Sums of squares for the XYZ chain

Each site n ∈ ℤ has a spin ½, with Pauli matrices Xₙ, Yₙ, Zₙ, and

H = Σₙ [XₙXₙ₊₁ + 0.75 YₙYₙ₊₁ − 0.5 ZₙZₙ₊₁].

Bound the ground-state energy per site, e, by writing H as a constant plus squares.

Bounds are rounded outwards (lower ones down, upper ones up), but values after ≈ are rounded to the nearest. Gaps come from the printed numbers.

Term by term, e ≥ −2.25. Anticommuting terms do better: (X₁X₂ + 0.75Y₂Y₃)² = 1.5625, which leaves −0.5Z₁Z₂, so e ≥ −0.5 − 1.25 = −1.75.

A square A†A has a nonnegative mean, and a Pauli string's lies in [−1, 1]. Write ≃ for equality once summed over translates.
A = 3 + 3Y₁Y₂ − 2Z₁Z₂ + 2X₂X₃ has A†A = 26 + 12X₁X₂ + 18Y₁Y₂ − 12Z₁Z₂ + 12X₂X₃ ≃ 26 + 24X₁X₂ + 18Y₁Y₂ − 12Z₁Z₂.
The summand of H is then ≃ (1/24) A†A − 13/12, so e ≥ −13/12 ≈ −1.0833.

A better choice:
B = 10 + 7Y₁Y₂ − 3Z₁Z₂ + 9X₂X₃ has B†B = 239 + 42X₁X₂ + 140Y₁Y₂ − 60Z₁Z₂ + 180X₂X₃ ≃ 239 + 222X₁X₂ + 140Y₁Y₂ − 60Z₁Z₂.
C = 1 + X₁X₂ + Y₁Y₂ − Z₁Z₂ has C†C = 4 + 4X₁X₂ + 4Y₁Y₂ − 4Z₁Z₂.
The summand of H is then ≃ (1/324) B†B + (17/216) C†C − 341/324 + (1/324) Y₁Y₂, so e ≥ −341/324 − 1/324 = −19/18 ≈ −1.0556.

Matrix-product states of bond dimension χ give e ≤ −1.01976 (χ = 2) and −1.01997 (χ = 4 to 32). From its unrounded means, the best has ⟨B†B⟩ = 9.47 and ⟨C†C⟩ = 0.048. With their weights these contribute 0.0292 + 0.0038 = 0.0330 to its excess of about 0.0356 over −19/18, and the leftover strings the rest. The best product state found has −1.00000, which puts the correlation energy at about 0.01997. Gaps to −1.01997 below are fractions of that.

A semidefinite program finds the best squares built from all strings, of limited length, in a window of sites, with leftover terms of H bounded by their size:

most factors | most sites spanned | window | strings | e ≥ | gap | time
1 | 1 | 4 | 13 | −2.25 | 62× | 0.01 s
1 | 1 | 12 | 37 | −2.25 | 62× | 0.02 s
2 | 2 | 4 | 40 | −1.047 | 135% | 0.02 s
2 | 2 | 10 | 112 | −1.0294 | 47% | 0.05 s
2 | 3 | 6 | 100 | −1.0283 | 42% | 0.05 s
3 | 3 | 4 | 112 | −1.047 | 135% | 0.04 s
3 | 3 | 6 | 208 | −1.0252 | 26% | 0.2 s
2 | 3 | 10 | 184 | −1.0250 | 25% | 0.2 s
3 | 3 | 8 | 304 | −1.0213 | 6.7% | 0.7 s
3 | 3 | 12 | 496 | −1.02052 | 2.8% | 5 s
3 | 4 | 6 | 397 | −1.0252 | 26% | 0.4 s
4 | 4 | 6 | 640 | −1.0252 | 26% | 2 s

So −1.02052 ≤ e ≤ −1.01997. The lower bound comes from the row (3, 3, 12), by a separate certificate that is not printed. The row (2, 3, 10) falls from −1.0250 to −1.0264 when the squares may not use XₙXₙ₊₁ anywhere, −1.0263 without XₙXₙ₊₂, −1.0263 without the identity, −1.0262 without Zₙ, −1.0260 without XₙYₙ₊₁, −1.0260 without YₙXₙ₊₁, −1.0257 without YₙYₙ₊₁ and −1.0255 without Xₙ. Other strings, which it uses no more than these, were not tested.

uncertified mean | best row's optimum | trial state
XₙXₙ₊₁ | −0.964 | −0.967
YₙYₙ₊₁ | −0.179 | −0.170
ZₙZₙ₊₁ | −0.155 | −0.149